Local energies for two electrons on the complete bipartite graph of 2 + 4 sites

The bonds ⟨ij⟩ are 1–3, 1–4, 1–5, 1–6, 2–3, 2–4, 2–5, 2–6. An up and a down electron hop with amplitude −t, and have energy U on the same site and V on bonded sites. Enclose the lowest eigenvalue E₀ for
  (a) t = 1; U = 6; V = 2
  (b) t = 1; U = −2; V = 2
  (c) t = 1; U = 3; V = −4

Bounds are rounded outwards (lower ones down, upper ones up). Percentages come from the rounded numbers as printed.

(a) Let ψ depend on the particles' sites, in the order named. No off-diagonal element is positive, so by Perron–Frobenius some ground state is nonnegative and has every symmetry. Up to the site permutations (3 4 5 6), (1 2) and (3 4), and exchanging the electrons, the amplitudes (with their weights) are ψ₁ on [1,1] (2), ψ₂ on [1,2] (2), ψ₃ on [1,3] (16), ψ₄ on [3,3] (4), ψ₅ on [3,4] (12). The weight w counts the configurations that share an amplitude. H is symmetric for the squared norm Σ wψ², and ⟨H⟩ = Σ wψ(Hψ)/Σ wψ². On the amplitudes, H acts as
  (Hψ)₁ = 6ψ₁ − 8ψ₃
  (Hψ)₂ = −8ψ₃
  (Hψ)₃ = −ψ₁ − ψ₂ + 2ψ₃ − ψ₄ − 3ψ₅
  (Hψ)₄ = −4ψ₃ + 6ψ₄
  (Hψ)₅ = −4ψ₃
The row sums are −2, −8, −4, 2, −4, so E₀ ≥ −8 (Gershgorin).

For any positive ψ, the lowest level is a weighted average of the entry-by-entry ratios Hψ/ψ, as the overlap of ψ with that nonnegative ground state shows. So the least ratio is a lower bound (Barta), while ⟨H⟩ is an upper bound. ψ = (2, 4, 2, 1, 2) gives Hψ = (−4, −16, −9, −2, −8), with ratios −2, −4, −4.5, −2, −4. The least gives E₀ ≥ −9/2 = −4.5, and ⟨H⟩ = (−16 − 128 − 288 − 8 − 192)/(8 + 32 + 64 + 4 + 48) = −158/39 ≤ −4.0512.

ψ = (4, 10, 5, 2, 5) gives Hψ = (−16, −40, −21, −8, −20), with ratios −4, −4, −4.2, −4, −4. The least gives E₀ ≥ −21/5 = −4.2, and ⟨H⟩ = (−128 − 800 − 1680 − 64 − 1200)/(32 + 200 + 400 + 16 + 300) = −968/237 ≤ −4.0843.

ψ = (36, 88, 45, 18, 44) gives Hψ = (−144, −360, −184, −72, −180), with ratios of about −4, −4.09, −4.09, −4, −4.09. The least gives E₀ ≥ −45/11 ≥ −4.0910, and ⟨H⟩ = (−10368 − 63360 − 132480 − 5184 − 95040)/(2592 + 15488 + 32400 + 1296 + 23232) = −1197/293 ≤ −4.0853.

Hence −4.0910 ≤ E₀ ≤ −4.0853, a gap of 0.14% of the trial energy's depth below the best unsymmetrized configuration (at 0). Numerically (uncertified) E₀ ≈ −4.08537, so the lower bound has 99% of the slack.

(b) Now
  (Hψ)₁ = −2ψ₁ − 8ψ₃
  (Hψ)₂ = −8ψ₃
  (Hψ)₃ = −ψ₁ − ψ₂ + 2ψ₃ − ψ₄ − 3ψ₅
  (Hψ)₄ = −4ψ₃ − 2ψ₄
  (Hψ)₅ = −4ψ₃
The row sums are −10, −8, −4, −6, −4, so E₀ ≥ −10.

ψ = (2, 2, 1, 1, 1) gives Hψ = (−12, −8, −6, −6, −4), with ratios −6, −4, −6, −6, −4. The least gives E₀ ≥ −6, and ⟨H⟩ = (−48 − 32 − 96 − 24 − 48)/(8 + 8 + 16 + 4 + 12) = −31/6 ≤ −5.1666.

ψ = (19, 12, 8, 10, 6) gives Hψ = (−102, −64, −43, −52, −32), with ratios of about −5.37, −5.33, −5.375, −5.2, −5.33. The least gives E₀ ≥ −43/8 = −5.375, and ⟨H⟩ = (−3876 − 1536 − 5504 − 2080 − 2304)/(722 + 288 + 1024 + 400 + 432) = −7650/1433 ≤ −5.3384.

ψ = (86, 54, 36, 43, 27) gives Hψ = (−460, −288, −192, −230, −144), with ratios of about −5.35, −5.33, −5.33, −5.35, −5.33. The least gives E₀ ≥ −230/43 ≥ −5.3489, and ⟨H⟩ = (−79120 − 31104 − 110592 − 39560 − 46656)/(14792 + 5832 + 20736 + 7396 + 8748) ≤ −5.3393.

Hence −5.3489 ≤ E₀ ≤ −5.3393, a gap of 0.29% of the trial energy's depth below the best unsymmetrized configuration (at −2). Numerically E₀ ≈ −5.33933, so the lower bound has over 99% of the slack.

(c) Now
  (Hψ)₁ = 3ψ₁ − 8ψ₃
  (Hψ)₂ = −8ψ₃
  (Hψ)₃ = −ψ₁ − ψ₂ − 4ψ₃ − ψ₄ − 3ψ₅
  (Hψ)₄ = −4ψ₃ + 3ψ₄
  (Hψ)₅ = −4ψ₃
The row sums are −5, −8, −10, −1, −4, so E₀ ≥ −10.

ψ = (2, 2, 2, 1, 1) gives Hψ = (−10, −16, −16, −5, −8), with ratios −5, −8, −8, −5, −8. The least gives E₀ ≥ −8, and ⟨H⟩ = (−40 − 64 − 512 − 20 − 96)/(8 + 8 + 64 + 4 + 12) = −61/8 = −7.625.

ψ = (13, 18, 17, 7, 9) gives Hψ = (−97, −136, −133, −47, −68), with ratios of about −7.46, −7.56, −7.82, −6.71, −7.56. The least gives E₀ ≥ −133/17 ≥ −7.8236, and ⟨H⟩ = (−2522 − 4896 − 36176 − 1316 − 7344)/(338 + 648 + 4624 + 196 + 972) ≤ −7.7093.

ψ = (56, 78, 75, 28, 39) gives Hψ = (−432, −600, −579, −216, −300), with ratios of about −7.71, −7.69, −7.72, −7.71, −7.69. The least gives E₀ ≥ −7.72, and ⟨H⟩ = (−48384 − 93600 − 694800 − 24192 − 140400)/(6272 + 12168 + 90000 + 3136 + 18252) ≤ −7.7130.

Hence −7.72 ≤ E₀ ≤ −7.7130, a gap of 0.19% of the trial energy's depth below the best unsymmetrized configuration (at −4). Numerically E₀ ≈ −7.71311, so the lower bound has 98% of the slack.